Raising a lower bound one operator at a time: 8 electrons in 6 orbitals of diazirine with its C–N3 bond stretched to 2.00 Å, with one electron added

Diazirine (CH₂N₂, SMILES C1N=N1, with its heavy atoms numbered from the left), with its C–N3 bond stretched from 1.44 to 2.00 Å. Bond lengths in Å: C–N2 1.52; N2–N3 1.19. We keep 8 electrons in 6 localized RHF/6-31G* orbitals, and freeze the other 14. Filled in the mean field: 1 = sp(C) + sp(N2), 2 = sp(N3), 3 = sp(N2), 4 = σ(C–N2–N3). Empty: 5 = σ*(C–N3), 6 = σ*(C–N2).

Let a_p and b_p remove an up and a down electron from orbital p, and E_pq = a_p†a_q + b_p†b_q. Then H = Σ h_pq E_pq + ½ Σ (pq|rs) (E_pq E_rs − δ_qr E_ps) is defined by these rounded integrals, with h_pq = h_qp and (pq|rs) = (qp|rs) = (rs|pq). Any others are set to zero. That can drop small repulsion integrals. With that and the rounding, this H is only a model of the active space. Energies are in millihartree.
h11 = −3207, h22 = −3498, h33 = −3614, h44 = −3637, h55 = −2927, h66 = −2941, h12 = 58, h13 = −233, h14 = −408, h15 = −345, h16 = 169, h23 = 44, h24 = −17, h25 = 50, h34 = −29, h35 = 28, h36 = 92, h45 = 133, h46 = 213, h56 = 136
(11|11) = 568, (11|22) = 273, (11|33) = 391, (11|44) = 418, (11|55) = 428, (11|66) = 533, (22|22) = 769, (22|33) = 283, (22|44) = 454, (22|55) = 442, (22|66) = 291, (33|33) = 781, (33|44) = 414, (33|55) = 328, (33|66) = 512, (44|44) = 521, (44|55) = 457, (44|66) = 480, (55|55) = 485, (55|66) = 436, (66|66) = 622
(12|12) = 12, (13|13) = 18, (14|14) = 65, (15|15) = 78, (16|16) = 90, (24|24) = 42, (25|25) = 53, (34|34) = 21, (35|35) = 15, (36|36) = 45, (45|45) = 124, (46|46) = 79, (56|56) = 45
(11|12) = −8, (11|13) = 21, (11|14) = 69, (11|15) = −39, (11|16) = 69, (11|25) = −16, (11|26) = 9, (11|34) = 30, (11|35) = 16, (11|36) = −41, (11|45) = 83, (11|56) = 16, (22|13) = 8, (22|14) = −54, (22|15) = 108, (22|16) = −39, (22|26) = −22, (22|34) = −26, (22|35) = 10, (22|45) = −170, (22|46) = 19, (22|56) = −48, (33|13) = 8, (33|14) = 93, (33|15) = 54, (33|16) = −86, (33|24) = −10, (33|34) = 11, (33|35) = −58, (33|45) = 23, (33|46) = −124, (33|56) = −59, (44|12) = −12, (44|13) = 19, (44|14) = 37, (44|15) = 70, (44|16) = −28, (44|25) = −14, (44|36) = −16, (44|45) = −32, (44|46) = −20, (44|56) = −11, (55|15) = 12, (55|16) = 21, (55|24) = 8, (55|25) = −14, (55|35) = 17, (55|36) = −9, (55|45) = −15, (55|46) = 34, (55|56) = 16, (66|12) = −11, (66|13) = 23, (66|14) = 104, (66|15) = 15, (66|25) = −11, (66|26) = 11, (66|34) = 24, (66|36) = −38, (66|45) = 88, (66|46) = −48, (66|56) = 12
(12|24) = −20, (12|25) = 24, (13|14) = 15, (13|15) = 10, (13|34) = 14, (13|36) = −25, (13|46) = −9, (14|15) = 13, (14|34) = 16, (14|35) = −8, (14|36) = −17, (14|45) = 50, (14|46) = −38, (15|16) = −42, (15|34) = −11, (15|35) = −9, (15|45) = −59, (15|46) = −19, (15|56) = −22, (16|35) = 13, (16|45) = 34, (16|46) = 60, (16|56) = 35, (24|25) = −46, (24|26) = 10, (24|46) = 9, (25|26) = −13, (26|45) = 10, (34|36) = −27, (34|45) = 21, (35|36) = −14, (35|46) = 15, (35|56) = 9, (36|45) = −14, (45|56) = 44, (46|56) = 43

Here we add one electron, and keep the same orbitals and geometry.

E₀ is the lowest energy of this finite-basis H for N↑ = 5 up and N↓ = 4 down electrons. Write u_p = a_p†a_p and d_p = b_p†b_p for the occupations. ⟨H⟩ is linear in the moments, the expectation values of normal-ordered products, which make up the reduced density matrices (RDMs). As H is real, we can take the state to be real, so that a product and its adjoint have the same moment. Minimizing ⟨H⟩ over all values of the moments that meet a chosen set of necessary conditions is a semidefinite program, and gives a lower bound (the variational 2-RDM method, or bootstrap).

The N-representability conditions that we impose are:
- Sum rules: ⟨(N↑ − 5)X⟩ = ⟨(N↓ − 4)X⟩ = 0, where X is 1, a_p†a_q or b_p†b_q.
- Box bounds: a product of occupations has a moment between 0 and 1, and any other moment is within ±0.5.
- ⟨A†A⟩ ≥ 0 for each single operator A that is a product of one or two creators or annihilators.
- The square O†O has ⟨O†O⟩ ≥ 0 for every real combination O of the operators in a chosen basis, so that their moment matrix ⟨A†B⟩ is positive semidefinite. It has a block for each way of changing N↑ and N↓: a†a (with b†b and 1), a†b, b†a, aa, ba, bb, a†a†, a†b†, b†b†, a, b, a† and b†. Complete blocks give the P (pair), Q (hole pair) and G (particle–hole) conditions.

This H is small enough to diagonalize, so we do that first. To make a trial state, we take the main kets of the exact lowest state, and optimize and round their amplitudes. This trial state, which we don't normalize, gives an upper bound. In its kets, pq creates the singlet pair a_p†b_q† + a_q†b_p†, pp creates a_p†b_p†, and a lone p creates a_p†.
ψ = 1000|11 22 33 44 5⟩ + 76|22 33 44 55 1⟩ − 70|11 22 33 55 4⟩ − 57|22 33 44 66 5⟩ + 56|11 22 36 44 5⟩ − 48|22 33 44 55 6⟩ − 43|11 22 33 66 5⟩ − 39|11 33 44 55 2⟩ − 37|16 22 33 44 5⟩ + 34|16 22 33 55 4⟩ + 31|11 22 33 66 4⟩ + 31|15 22 33 44 6⟩ + 30|14 22 33 66 5⟩ + 29|11 22 33 56 4⟩ + 21|22 33 44 66 1⟩ + 20|11 22 33 44 6⟩ − 19|11 22 33 45 6⟩ − 17|11 22 44 66 5⟩ − 16|11 22 44 55 3⟩ − 15|11 22 36 55 4⟩ + 15|11 22 44 56 3⟩ + 15|11 26 33 44 5⟩ − 12|13 22 44 55 6⟩ − 9|11 22 44 55 6⟩ + 9|11 22 46 55 3⟩ + 8|11 26 33 55 4⟩ − 7|22 33 46 55 1⟩ − 6|13 22 55 66 4⟩ − 6|22 33 55 66 1⟩ + 5|16 22 44 55 3⟩ − 4|11 22 35 66 4⟩ − 4|11 22 55 66 4⟩ − 4|11 33 44 55 6⟩ + 4|16 33 44 55 2⟩ − 3|11 36 44 55 2⟩ + 3|33 44 55 66 2⟩ − 2|13 22 44 66 5⟩ − 2|14 33 55 66 2⟩ + |11 25 33 66 4⟩
Its energy is U ≈ −16580.162, and its correlation energy, counted from the determinant of its most occupied natural orbitals, is 26. The orbitals hold 1.97, 2.00, 1.99, 1.98, 1.02 and 0.04 electrons. By the gap we mean U minus the lower bound, and by a gain or loss a rise or fall of the lower bound. We also solve with complete blocks beforehand, and use that bound and E₀ to judge our progress and decide when to stop.

We start from 173 operators, and add 14 by a quick search that, after each solve, takes the candidate with the highest estimated gain per operator. That gives this basis:
Complete blocks: a, b, a†, b†
Block a†a: all but a1†a2, a1†a3, a2†a5, a3†a4, a3†a5, a4†a2, a5†a2, a6†a2, a6†a3, b1†b2, b1†b3, b2†b1, b2†b4, b3†b4, b5†b2, b5†b3, b6†b2 and b6†b3
Block a†b: all but a1†b2, a1†b3, a2†b1, a2†b4, a2†b5, a2†b6, a3†b1, a3†b4, a3†b5, a3†b6, a4†b2, a4†b3, a5†b2, a5†b3, a6†b2 and a6†b3
Block b†a: all but b1†a2, b1†a3, b2†a1, b2†a4, b2†a5, b2†a6, b3†a1, b3†a4, b3†a5, b3†a6, b4†a2, b4†a3, b5†a2, b5†a3, b6†a2 and b6†a3
Block aa: a4a1, a5a1, a6a1, a3a2, a5a4, a6a4, a6a5
Block ba: all but b2a1, b3a1, b1a2, b4a2, b5a2, b6a2, b1a3, b4a3, b5a3, b6a3, b2a4, b3a4, b2a5, b3a5, b2a6 and b3a6
Block bb: b4b1, b5b1, b6b1, b3b2, b5b4, b6b4, b6b5
Block a†a†: a1†a4†, a1†a5†, a1†a6†, a2†a3†, a4†a5†, a4†a6†, a5†a6†
Block a†b†: all but a1†b2†, a1†b3†, a2†b1†, a2†b4†, a2†b5†, a2†b6†, a3†b1†, a3†b4†, a3†b5†, a3†b6†, a4†b2†, a4†b3†, a5†b2†, a5†b3†, a6†b2† and a6†b3†
Block b†b†: b1†b4†, b1†b5†, b1†b6†, b2†b3†, b4†b5†, b4†b6†, b5†b6†
The bound is then −16659.1.

At each step we look for single operators or small groups that would rule out the current minimizer, and shortlist them, mainly by cheap estimates that use ψ. We try each candidate by solving again, and keep the one that raises the bound most per operator. Those that we show or work through are picked afterwards: the winner, and a sample that favours large gains and violations. Choices are made before rounding, and ties or very near ties are broken arbitrarily. Gains, losses and computed bounds follow from the rounded gaps, so a very small gain or loss shows as zero. Moments, matrix entries, weights and other diagnostics are each rounded from unrounded values, so they can disagree in the last digits, or show as zero when small. Numbers are computed in floating point unless they are called proved. Proved bounds are rounded outwards, and the windows between them come from the printed numbers, as do percentages. By the minimizer we mean the optimal moments, taken near their analytic centre if they aren't unique.

The dual solution is a certificate: it writes ⟨H⟩ as the bound plus nonnegative terms, such as weighted squares. A term's slack is its value in ψ, so the slacks add up to the gap and show where the bound, or ψ, falls short. In a tight certificate, an operator's square can therefore have a large weight only if the operator nearly annihilates ψ. A certificate's split into squares isn't unique, so squares that we quote in different places can come from different splits.

Step 1. The gap is 78.9. We try 29 candidates, and show 7.
Slack in each block or other part of the certificate, leaving out any that rounds to zero: box bounds 64, a†a 13, a†b† 2.
(a) The minimizer has ⟨d4a2†a5⟩ = 0.50 (0.00 in ψ; coefficient −28 in ⟨H⟩, counting every term with this moment), ⟨d3a2†a5⟩ = −0.5 (0.00 in ψ; coefficient 0 in ⟨H⟩), ⟨u5⟩ = 0.98, ⟨d3⟩ = 0.99, ⟨d4⟩ = 0.97, ⟨u2u5⟩ = 0.98 and ⟨d3d4⟩ = 0.97. For O = a2†a5 + 0.7 d3 − 0.7 d4,
⟨O†O⟩ = [⟨u5⟩ − ⟨u2u5⟩] + 0.49⟨d3⟩ + 0.49⟨d4⟩ + 1.4⟨d3a2†a5⟩ − 1.4⟨d4a2†a5⟩ − 0.98⟨d3d4⟩ = 0.00 + 0.49 + 0.48 − 0.70 − 0.70 − 0.95 = −1.38, against 0.01 in ψ.
Adding a2†a5 would constrain ⟨d2a2†a5⟩, ⟨d3a2†a5⟩, ⟨d6a2†a5⟩ and ⟨d1a2†a5⟩, whose box-bound terms have slack 14 + 14 + 3 + 2 = 33. It gains 33.0.
(b) The minimizer has ⟨d2a2†a5⟩ = −0.5 (0.00 in ψ; coefficient 0 in ⟨H⟩), ⟨u2⟩ = 1.00, ⟨u2d2⟩ = 0.99, ⟨u5d2⟩ = 0.98 and ⟨a2†a5⟩ = 0.00. For O = b2†a2 − b2†a5,
⟨O†O⟩ = [⟨u2⟩ − ⟨u2d2⟩] + [⟨u5⟩ − ⟨u5d2⟩] − 2[⟨a2†a5⟩ − ⟨d2a2†a5⟩] = 0.01 + 0.00 − 1.00 = −0.99, against less than 0.01 in ψ.
Adding b2†a5 would constrain ⟨d2a2†a5⟩, whose box-bound term has slack 14. It gains 21.9.
Gains from other candidates: a5†a2 → 32.8; b1†b2 → 30.9; a4†b2 → 12.8; a5†b2† → 21.9; a5†b3† → 14.4.
We keep a2†a5, which moves an electron from σ*(C–N3) to sp(N3). Since a2†a5 puts an electron into the nearly full sp(N3), it nearly annihilates ψ, and its square averages to only 0.0003 there. The new certificate has a2†a5 in the square of a2†a5 + 0.67 b2†b5 − 0.29 d1 + 1.87 + …, with weight 54, and its cross terms with a2†a5 supply all of the coefficient −32 of ⟨d1a2†a5⟩ in ⟨H⟩.

Step 2. The gap is 45.9. We try 29 candidates, and show 10.
Terms with most slack, taking at most one from each block: 24(0.5 − ⟨u4b1†b2⟩) has 12; 22(0.5 − ⟨u6b1†b2⟩) has 11.
(a) The minimizer has ⟨u2b1†b2⟩ = −0.50 (0.00 in ψ; coefficient 0 in ⟨H⟩), ⟨u4b1†b2⟩ = 0.5 (0.00 in ψ; coefficient −24 in ⟨H⟩), ⟨u2⟩ = 1.00, ⟨u4⟩ = 0.99, ⟨d2⟩ = 1.00, ⟨u2u4⟩ = 0.99 and ⟨d1d2⟩ = 0.97. For O = b1†b2 + 0.7 u2 − 0.7 u4,
⟨O†O⟩ = [⟨d2⟩ − ⟨d1d2⟩] + 0.49⟨u2⟩ + 0.49⟨u4⟩ + 1.4⟨u2b1†b2⟩ − 1.4⟨u4b1†b2⟩ − 0.98⟨u2u4⟩ = 0.03 + 0.49 + 0.49 − 0.70 − 0.70 − 0.97 = −1.36, against 0.02 in ψ.
Adding b1†b2 would constrain ⟨u4b1†b2⟩, ⟨u6b1†b2⟩ and ⟨u1b1†b2⟩, whose box-bound terms have slack 11.9 + 11.0 + 8.0 = 30.9. It gains 30.9.
(b) The minimizer has ⟨d1⟩ = 0.98. For O = b2†b1 + 0.7 u2 − 0.7 u4,
⟨O†O⟩ = [⟨d1⟩ − ⟨d1d2⟩] + 0.49⟨u2⟩ + 0.49⟨u4⟩ + 1.4⟨u2b1†b2⟩ − 1.4⟨u4b1†b2⟩ − 0.98⟨u2u4⟩ = 0.01 + 0.49 + 0.49 − 0.70 − 0.70 − 0.97 = −1.38, against less than 0.01 in ψ.
Adding b2†b1 would constrain ⟨u4b1†b2⟩, ⟨u6b1†b2⟩ and ⟨u1b1†b2⟩, whose box-bound terms have slack 11.9 + 11.0 + 8.0 = 30.9. It gains 31.3.
(c) The minimizer has ⟨u4d1⟩ = 0.97, ⟨u4d2⟩ = 0.99 and ⟨b1†b2⟩ = 0.00. For O = a4†b1 + a4†b2,
⟨O†O⟩ = [⟨d1⟩ − ⟨u4d1⟩] + [⟨d2⟩ − ⟨u4d2⟩] + 2[⟨b1†b2⟩ − ⟨u4b1†b2⟩] = 0.01 + 0.01 − 1.00 = −0.98, against 0.01 in ψ.
Adding a4†b2 would constrain ⟨u4b1†b2⟩, whose box-bound term has slack 11.9. It gains 12.9.
Gains from other candidates: b1†a2 → 7.7; b1†a3 → 8.0; b2†a1 → 8.1; b2†a4 → 13.5; a1†b2† → 8.3; a3†b1† → 8.2; a4†b2† → 12.1.
We keep b2†b1, which moves an electron from sp(C) + sp(N2) to sp(N3). To see why b2†b1 and b5†b1 go together, note that b2†b1|11 33 44 55 2⟩ = b5†b1|11 22 33 44 5⟩. These kets have amplitudes −39 and 1000 in ψ, so they cancel in b2†b1 + 0.039 b5†b1. Its square averages to 0.00032 in ψ, against 0.0018 for b2†b1 alone. The new certificate has b2†b1 in the square of b2†b1 − 0.21 a4†a3 + 0.16 d3 + 0.14 b1†b5 + …, with weight 138.

In tables, O combines the new operators, and perhaps some already in the basis, so that its square has a negative average at the minimizer.

Step 3. The gap is 14.60. We try 29 candidates, and show 10.
Terms with most slack: the square of a1†a6 + 0.84 a4†a6 + 0.78 b3†b5 − 1.29 + … with weight 98 has 3.1; the square of a3†b3† + 0.14 a4†b4† + 0.13 a1†b1† + 0.11 a4†b5† + … with weight 520 has 1.2.
The off-diagonal moments that lower the minimizer's energy most, relative to ψ, are ⟨b1†b4⟩ = 0.010 (0.004 in ψ; coefficient −816 in ⟨H⟩), ⟨b1†b5⟩ = −0.070 (−0.077 in ψ; coefficient −690 in ⟨H⟩) and ⟨b1†b3⟩ = 0.013 (0.005 in ψ; coefficient −466 in ⟨H⟩).
The minimizer has ⟨a4†b4†b2a6⟩ = −0.12 (0.00 in ψ; coefficient 18 in ⟨H⟩), ⟨u6⟩ = 0.05, ⟨d4⟩ = 0.97, ⟨u4u6⟩ = 0.04 and ⟨d2d4⟩ = 0.97. For O = a4†a6 + b2†b4,
⟨O†O⟩ = [⟨u6⟩ − ⟨u4u6⟩] + [⟨d4⟩ − ⟨d2d4⟩] + 2⟨a4†b4†b2a6⟩ = 0.01 + 0.00 − 0.24 = −0.23, against 0.006 in ψ.
Adding b2†b4 gains 2.37.
Other candidates:
add | O | ⟨O†O⟩ | in ψ | gain
a3†a4 | a3†a4 − 0.7 a5†a6 − 0.6 b1†b5 | −0.065 | 0.0083 | 1.97
a3†a5 | a3†a5 − 0.7 b1†b5 + 0.7 b1†b6 | −0.10 | 0.017 | 2.56
b6†b3 | a3†a6 + 0.6 b2†b3 − 0.2 d6 − 0.1 d1 + 0.1 b6†b3 | −0.0039 | 0.0071 | 2.14
a3†b1 | a3†b1 − 0.8 a5†b6 + 0.7 a5†b5 | −0.12 | 0.009 | 0.74
a6†b3 | a3†b3 + 0.6 a5†b6 − 0.5 a1†b5 + 0.1 a6†b3 | −0.0065 | 0.0026 | 0.72
b2†a4 | b2†a4 − b4†a6 | −0.22 | 0.010 | 1.54
a1†a3† | a1†a3† + a5†a6† | −0.0069 | 0 | 0.66
a3†b4† | a3†b4† − 0.8 a1†b6† | −0.030 | 0.0064 | 1.07
a6†b2† | a4†b4† + a6†b2† | −0.23 | 0.005 | 1.79
We keep a3†a5, which moves an electron from σ*(C–N3) to sp(N2). Note that a3†a5|11 22 36 44 5⟩ = −a6†a5|11 22 33 44 5⟩. These kets have amplitudes 56 and 1000 in ψ, so they cancel in a3†a5 + 0.056 a6†a5. Its square averages to 0.00064 in ψ, against 0.0038 for a3†a5 alone. The new certificate has a3†a5 in the square of a3†a5 + 0.47 a5†a6 + 0.3 a4†a3 − 0.27 d3 + …, with weight 127.

Step 4. The gap is 12.04. We try 30 candidates, and show 9.
Slack by part: single operators 0.1, a†a 9.9, a†b 0.3, b†a 0.2, ba 0.2, a†b† 1.2, b†b† 0.1.
(a) The minimizer has ⟨d5⟩ = 0.040 (0.022 in ψ) and ⟨b3†b6†b5b4⟩ = −0.006 (−0.001 in ψ; coefficient −30 in ⟨H⟩). For A = b3†b6† and B = b4†b5†,
⟨A†A⟩ = 1 − ⟨d3⟩ − ⟨d6⟩ + ⟨d3d6⟩ = 0.002
⟨A†B⟩ = ⟨b3†b6†b5b4⟩ = −0.0058, ⟨B†B⟩ = 1 − ⟨d4⟩ − ⟨d5⟩ + ⟨d4d5⟩ = 0.002
So O = A + B has ⟨O†O⟩ = −0.0076, against 0.0036 in ψ.
Adding b3†b6† gains 1.41.
(b) The minimizer has ⟨a4†b4†b2a6⟩ = −0.11 (0.00 in ψ; coefficient 18 in ⟨H⟩), ⟨u6⟩ = 0.04, ⟨d4⟩ = 0.98, ⟨u4u6⟩ = 0.03 and ⟨d2d4⟩ = 0.97. For O = a4†a6 + b2†b4,
⟨O†O⟩ = [⟨u6⟩ − ⟨u4u6⟩] + [⟨d4⟩ − ⟨d2d4⟩] + 2⟨a4†b4†b2a6⟩ = 0.01 + 0.01 − 0.22 = −0.20, against 0.006 in ψ.
Adding b2†b4 gains 2.18.
Gains from other candidates: a1†a3 → 1.83; b5†b3 → 2.24; a3†b6 → 0.60; b2†a4 → 1.34; b3a1, b6a3 and b3a6 → 0.34; b1a3, b6a3 and b3a6 → 0.33; a6†b2† → 1.59.
We keep b5†b3, which moves an electron from sp(N2) to σ*(C–N3).

Step 5. The gap is 9.80. We try 30 candidates, and show 10.
Terms with most slack: the square of a4†a3 + 0.9 u6 + 0.85 u1 − 4.41 + … with weight 113 has 2.1; the square of a3†b3† + 0.2 a1†b1† + 0.2 a4†b6† + 0.16 a4†b1† + … with weight 478 has 0.8.
(a) The minimizer has ⟨a4†b4†b2a6⟩ = −0.11 (0.00 in ψ; coefficient 18 in ⟨H⟩), ⟨u6⟩ = 0.04, ⟨d4⟩ = 0.98, ⟨u4u6⟩ = 0.03 and ⟨d2d4⟩ = 0.97. For O = a4†a6 + b2†b4,
⟨O†O⟩ = [⟨u6⟩ − ⟨u4u6⟩] + [⟨d4⟩ − ⟨d2d4⟩] + 2⟨a4†b4†b2a6⟩ = 0.01 + 0.01 − 0.22 = −0.20, against 0.006 in ψ.
Adding b2†b4 gains 1.82.
(b) The minimizer has ⟨u4⟩ = 0.99, ⟨d2⟩ = 1.00, ⟨u4d4⟩ = 0.98 and ⟨u6d2⟩ = 0.04. For O = a4†b4† + a6†b2†,
⟨O†O⟩ = [1 − ⟨u4⟩ − ⟨d4⟩ + ⟨u4d4⟩] + [1 − ⟨u6⟩ − ⟨d2⟩ + ⟨u6d2⟩] + 2⟨a4†b4†b2a6⟩ = 0.01 + 0.00 − 0.22 = −0.21, against 0.005 in ψ.
Adding a6†b2† gains 1.67.
(c) The minimizer has ⟨b3†b6⟩ = 0.052 (0.040 in ψ; coefficient 184 in ⟨H⟩) and ⟨a3†b3†b6a6⟩ = −0.050 (−0.016 in ψ; coefficient 90 in ⟨H⟩). For A = b3†b6, B = d3, C = u3 and D = a6†a3,
⟨A†A⟩ = ⟨d6⟩ − ⟨d3d6⟩ = 0.0061
⟨A†B⟩ = ⟨b3†b6⟩ = 0.0516, ⟨B†B⟩ = ⟨d3⟩ = 0.9932
⟨A†C⟩ = ⟨u3b3†b6⟩ = 0.0490, ⟨B†C⟩ = ⟨u3d3⟩ = 0.9887, ⟨C†C⟩ = ⟨u3⟩ = 0.9922
⟨A†D⟩ = ⟨a3†b3†b6a6⟩ = −0.050, ⟨B†D⟩ = ⟨d3a3†a6⟩ = 0.067, ⟨C†D⟩ = 0, ⟨D†D⟩ = ⟨u3⟩ − ⟨u3u6⟩ = 0.96
So O = A − 0.7B + 0.61C + 0.1D has ⟨O†O⟩ = −0.0046, against 0.0060 in ψ.
Adding a6†a3 gains 1.51.
Gains from other candidates: a1†a3 → 1.79; a3†a4 → 1.68; a3†b1 → 0.21; a4†b2 → 0.86; b2†a4 → 1.37; b3a1, b6a3 and b3a6 → 0.40; a2†b4† → 0.36.
We keep b2†b4, which moves an electron from σ(C–N2–N3) to sp(N3). Since b2†b4 puts an electron into the nearly full sp(N3), it nearly annihilates ψ, and its square averages to only 0.0017 there. The new certificate has b2†b4 in the square of b2†b4 − 0.7 a3†a6 + 0.66 b2†b6 − 1.72 + …, with weight 62.

Step 6. The gap is 7.98. We try 29 candidates, and show 8.
(a) The minimizer has ⟨a3†b5†b4a4⟩ = −0.039 (0.00 in ψ; coefficient 42 in ⟨H⟩), ⟨u3⟩ = 0.992, ⟨u4⟩ = 0.995, ⟨d4⟩ = 0.980, ⟨d5⟩ = 0.033, ⟨u3d5⟩ = 0.030 and ⟨u4d4⟩ = 0.979. For O = a3†b5† + a4†b4†,
⟨O†O⟩ = [1 − ⟨u3⟩ − ⟨d5⟩ + ⟨u3d5⟩] + [1 − ⟨u4⟩ − ⟨d4⟩ + ⟨u4d4⟩] + 2⟨a3†b5†b4a4⟩ = 0.005 + 0.004 − 0.078 = −0.069, against 0.0051 in ψ.
Adding a3†b5† gains 1.43.
(b) The minimizer has ⟨u3d4⟩ = 0.97 and ⟨u4d5⟩ = 0.030. For O = a4†b5 − 0.9 a3†b4,
⟨O†O⟩ = [⟨d5⟩ − ⟨u4d5⟩] + 0.81[⟨d4⟩ − ⟨u3d4⟩] + 1.8⟨a3†b5†b4a4⟩ = 0.003 + 0.008 − 0.070 = −0.059, against 0.0030 in ψ.
Adding a3†b4 gains 0.88.
(c) The minimizer has ⟨a1†b6†b4a3⟩ = 0.023 (−0.001 in ψ; coefficient −18 in ⟨H⟩), ⟨a1†b6†b1a3⟩ = −0.013 (0.000 in ψ; coefficient 0 in ⟨H⟩), ⟨d6⟩ = 0.019, ⟨u1u3⟩ = 0.979, ⟨d1d6⟩ = 0.009, ⟨d4d6⟩ = 0.009 and ⟨d6b1†b4⟩ = −0.005. For O = a1†a3 − b4†b6 + 0.7 b1†b6,
⟨O†O⟩ = [⟨u3⟩ − ⟨u1u3⟩] + [⟨d6⟩ − ⟨d4d6⟩] + 0.49[⟨d6⟩ − ⟨d1d6⟩] − 2⟨a1†b6†b4a3⟩ + 1.4⟨a1†b6†b1a3⟩ + 1.4⟨d6b1†b4⟩ = 0.013 + 0.010 + 0.005 − 0.046 − 0.018 − 0.007 = −0.043, against 0.017 in ψ.
Adding a1†a3 gains 1.77.
Gains from other candidates: a6†a3 → 1.42; b3†b4 → 1.23; b6a3 and b3a6 → 0.36; b3†b5† → 0.20; b3†b6† → 0.47.
We keep a1†a3, which moves an electron from sp(N2) to sp(C) + sp(N2).

Step 7. The gap is 6.21. We try 27 candidates, and show 12.
Terms with most slack: the square of u1 + u6 + 0.85 a4†a3 − 4.88 + … with weight 164 has 1.5; the square of a3†b3† + 0.46 a1†b1† + 0.26 a2†b2† + 0.24 a4†b4† + … with weight 393 has 0.30.
(a) The minimizer has ⟨u6⟩ = 0.034 (0.024 in ψ) and ⟨u3u5⟩ = 0.986 (0.991 in ψ). For A = a3†a5† and B = a4†a6†,
⟨A†A⟩ = 1 − ⟨u3⟩ − ⟨u5⟩ + ⟨u3u5⟩ = 0
⟨A†B⟩ = ⟨a3†a5†a6a4⟩ = 0.0013, ⟨B†B⟩ = 1 − ⟨u4⟩ − ⟨u6⟩ + ⟨u4u6⟩ = 0
So O = A − B has ⟨O†O⟩ = −0.0026, against 0 in ψ.
Adding a3†a5† gains 0.18.
(b) The minimizer has ⟨a3†b5†b4a4⟩ = −0.038 (0.00 in ψ; coefficient 42 in ⟨H⟩), ⟨u3⟩ = 0.994, ⟨u4⟩ = 0.994, ⟨d4⟩ = 0.980, ⟨d5⟩ = 0.033, ⟨u3d5⟩ = 0.031 and ⟨u4d4⟩ = 0.978. For O = a3†b5† + a4†b4†,
⟨O†O⟩ = [1 − ⟨u3⟩ − ⟨d5⟩ + ⟨u3d5⟩] + [1 − ⟨u4⟩ − ⟨d4⟩ + ⟨u4d4⟩] + 2⟨a3†b5†b4a4⟩ = 0.004 + 0.004 − 0.076 = −0.068, against 0.0051 in ψ.
Adding a3†b5† gains 1.11.
(c) The minimizer has ⟨u3u4⟩ = 0.989 and ⟨d4d5⟩ = 0.016. For O = a3†a4 + 0.9 b4†b5,
⟨O†O⟩ = [⟨u4⟩ − ⟨u3u4⟩] + 0.81[⟨d5⟩ − ⟨d4d5⟩] + 1.8⟨a3†b5†b4a4⟩ = 0.005 + 0.014 − 0.068 = −0.049, against 0.012 in ψ.
Adding a3†a4 gains 1.16.
Gains from other candidates: a6†a3 → 0.52; b3†b4 → 1.12; b6†b3 → 1.19; a2†b6 → 0.17; a3†b4 → 0.64; a6†b3 → 0.22; a1†b3† → 0.26; a6†b3† → 0.51; b3†b6† → 0.43.
We keep b6†b3, which moves an electron from sp(N2) to σ*(C–N2).

Step 8. The gap is 5.02. We try 29 candidates, and show 11.
(a) The minimizer has ⟨d4a3†a4⟩ = 0.004 (−0.001 in ψ; coefficient 0 in ⟨H⟩) and ⟨u3d4⟩ = 0.975 (0.981 in ψ). For A = a3†b4†, B = a4†b4† and C = a6†b6†,
⟨A†A⟩ = 1 − ⟨u3⟩ − ⟨d4⟩ + ⟨u3d4⟩ = 0
⟨A†B⟩ = −⟨a3†a4⟩ + ⟨d4a3†a4⟩ = 0.0039, ⟨B†B⟩ = 1 − ⟨u4⟩ − ⟨d4⟩ + ⟨u4d4⟩ = 0.004
⟨A†C⟩ = ⟨a3†b4†b6a6⟩ = 0.002, ⟨B†C⟩ = ⟨a4†b4†b6a6⟩ = −0.052, ⟨C†C⟩ = 1 − ⟨u6⟩ − ⟨d6⟩ + ⟨u6d6⟩ = 0.96
So O = A − 0.9B − 0.05C has ⟨O†O⟩ = −0.0063, against 0.00050 in ψ.
Adding a3†b4† gains 0.35.
(b) The minimizer has ⟨a3†b5†b4a4⟩ = −0.039 (0.00 in ψ; coefficient 42 in ⟨H⟩), ⟨u3⟩ = 0.994, ⟨u4⟩ = 0.994, ⟨d4⟩ = 0.981, ⟨d5⟩ = 0.031, ⟨u3d5⟩ = 0.030 and ⟨u4d4⟩ = 0.979. For O = a3†b5† + a4†b4†,
⟨O†O⟩ = [1 − ⟨u3⟩ − ⟨d5⟩ + ⟨u3d5⟩] + [1 − ⟨u4⟩ − ⟨d4⟩ + ⟨u4d4⟩] + 2⟨a3†b5†b4a4⟩ = 0.005 + 0.004 − 0.078 = −0.069, against 0.0051 in ψ.
Adding a3†b5† gains 1.10.
Gains from other candidates: a3†a4 → 1.08; b3†b4 → 0.86; a3†b4 → 0.67; a3†b5 → 0.22; b3†a4 → 0.08; a1†b3† → 0.17; a2†b1† → 0.12; a2†b4† → 0.20; b3†b6† → 0.30.
We keep a3†b5†, which puts a pair into sp(N2) and σ*(C–N3).

Step 9. The gap is 3.92. We try 25 candidates, and show 12.
Slack by part: single operators 0.06, a†a 3.20, a†b 0.19, b†a 0.08, ba 0.03, a†b† 0.29, b†b† 0.07.
Terms with most slack: the square of u1 + 0.99 u6 + 0.98 d6 − 4.93 + … with weight 220 has 0.9.
(a) The minimizer has ⟨a2†b4†b6a4⟩ = −0.017 (0.000 in ψ; coefficient 18 in ⟨H⟩), ⟨d4⟩ = 0.981, ⟨d6⟩ = 0.016, ⟨u2d6⟩ = 0.016 and ⟨u4d4⟩ = 0.980. For O = a2†b6 − a4†b4,
⟨O†O⟩ = [⟨d6⟩ − ⟨u2d6⟩] + [⟨d4⟩ − ⟨u4d4⟩] + 2⟨a2†b4†b6a4⟩ = 0.000 + 0.001 − 0.034 = −0.033, against 0.0013 in ψ.
Adding a2†b6 gains 0.21.
(b) The minimizer has ⟨a4†b4†b3a6⟩ = −0.023 (0.002 in ψ; coefficient 0 in ⟨H⟩), ⟨u6⟩ = 0.032, ⟨u4u6⟩ = 0.028 and ⟨d3d4⟩ = 0.979. For O = a4†a6 + b3†b4,
⟨O†O⟩ = [⟨u6⟩ − ⟨u4u6⟩] + [⟨d4⟩ − ⟨d3d4⟩] + 2⟨a4†b4†b3a6⟩ = 0.004 + 0.002 − 0.046 = −0.040, against 0.0093 in ψ.
Adding b3†b4 gains 0.91.
(c) The minimizer has ⟨a1†b5†b1a2⟩ = 0.007 (0.000 in ψ; coefficient 0 in ⟨H⟩) and ⟨u2d5⟩ = 0.030 (0.022 in ψ). For A = a2†b5, B = a1†b1 and C = a5†b4,
⟨A†A⟩ = ⟨d5⟩ − ⟨u2d5⟩ = 0.000
⟨A†B⟩ = −⟨a1†b5†b1a2⟩ = −0.007, ⟨B†B⟩ = ⟨d1⟩ − ⟨u1d1⟩ = 0.006
⟨A†C⟩ = −⟨a2†b4†b5a5⟩ = 0.005, ⟨B†C⟩ = −⟨a1†b4†b1a5⟩ = 0.001, ⟨C†C⟩ = ⟨d4⟩ − ⟨u5d4⟩ = 0.003
So O = A + 0.6B − 0.6C has ⟨O†O⟩ = −0.012, against 0.0031 in ψ.
Adding a2†b5 gains 0.13.
Gains from other candidates: a3†a4 → 0.18; a4†a2 → 0.20; a6†a3 → 0.45; b1†b3 → 0.33; b3†a4 → 0.11; a1†b3† → 0.18; a2†b4† → 0.28; a6†b3† → 0.17; b3†b6† → 0.34.
We keep b3†b4, which moves an electron from σ(C–N2–N3) to sp(N2). The new certificate has b3†b4 in the square of b3†b4 + 0.77 d6 + 0.56 d3 − 2.16 + …, with weight 131.

Steps 10 to 19, showing only what we keep:
step | gap | add | O | ⟨O†O⟩ | in ψ | gain
10 | 3.01 | a6†a3 | (no short one found with round coefficients and a sizeable violation) | – | – | 0.40
11 | 2.609 | b1†b3 | a4†a6 − 0.8 b1†b3 + 0.1 b5†b3 | −0.018 | 0.010 | 0.273
12 | 2.336 | a2†b4† | a2†b4† + a4†b6† | −0.027 | 0.0005 | 0.239
13 | 2.097 | a3†a6† | a1†a6† + a3†a6† | −0.0022 | 0 | 0.210
14 | 1.887 | b5†b2 | a2†a6 − 0.45 d2 − 0.03 b5†b2 + 0.01 b5†b4 + 0.43 | −0.00036 | 0.00018 | 0.190
15 | 1.697 | a3†a4 | a3†a4 + 0.7 b4†b6 − 0.5 b1†b6 + 0.1 a6†a4 | −0.012 | 0.0031 | 0.161
16 | 1.536 | a3†b4† | a3†b4† + 0.6 a1†b4† + 0.02 a6†b6† | −0.00089 | 0.000053 | 0.108
17 | 1.428 | a3†b1† | a3†b1† + 0.7 a1†b4† − 0.6 a5†b4† | −0.0010 | 0.00009 | 0.148
18 | 1.280 | a2†b5† | a2†b4† − 0.9 a2†b5† | −0.00084 | 0.000031 | 0.079
19 | 1.201 | a2†b1† | a2†b1† − 0.5 a5†b5† − 0.5 a5†b6† | −0.0032 | 0.0010 | 0.076

With 19 operators added, the bound is −16581.287 and the gap is 1.125. We stop here to keep the program small.

Gains from completing one block: a†a → 0.112; a†b → 0.321; b†a → 0.093; aa → 0.000; ba → 0.009; bb → 0.000; a†a† → 0.088; a†b† → 0.562; b†b† → 0.201.
Completing every block, which gives all of P, Q and G, would leave a gap of 0.250. Adding the T1 and T2 conditions as well, ⟨O†O + OO†⟩ ≥ 0 for every cubic O, would leave 0.035.

The sum-of-squares certificate for the conditions that we chose, rounded to rational numbers and verified in exact arithmetic, proves E₀ ≥ −16581.287. These are some of its main squares:
weight | operator | slack
514 | d3 + 0.78 d6 + 0.63 d1 − 3.16 + … | 0.19
353 | a4†b4† + 0.44 a1†b1† + 0.27 a5†b5† − 0.2 a4†b5† + … | 0.01
272 | a5†b4† + 0.32 a4†b1† + 0.2 a1†b4† + 0.14 a1†b1† + … | 0.02
268 | b4†b6 + 0.68 b1†b6 + 0.58 a1†a6 + 0.54 a4†a6 + … | 0.21
252 | a1†b6 − 0.27 a1†b1 − 0.26 a1†b5 + 0.17 a5†b4 + … | 0.02
162 | a4†a6 + 0.65 a1†a6 + 0.36 a4†a1 − 0.75 + … | 0.08

With the trial state, we have proved −16581.287 ≤ E₀ ≤ −16580.161, a window of 1.126, or 4.3% of ψ's correlation energy. Our earlier diagonalization gave E₀ ≈ −16580.197, so the lower bound is off by 1.090 and the upper by 0.036.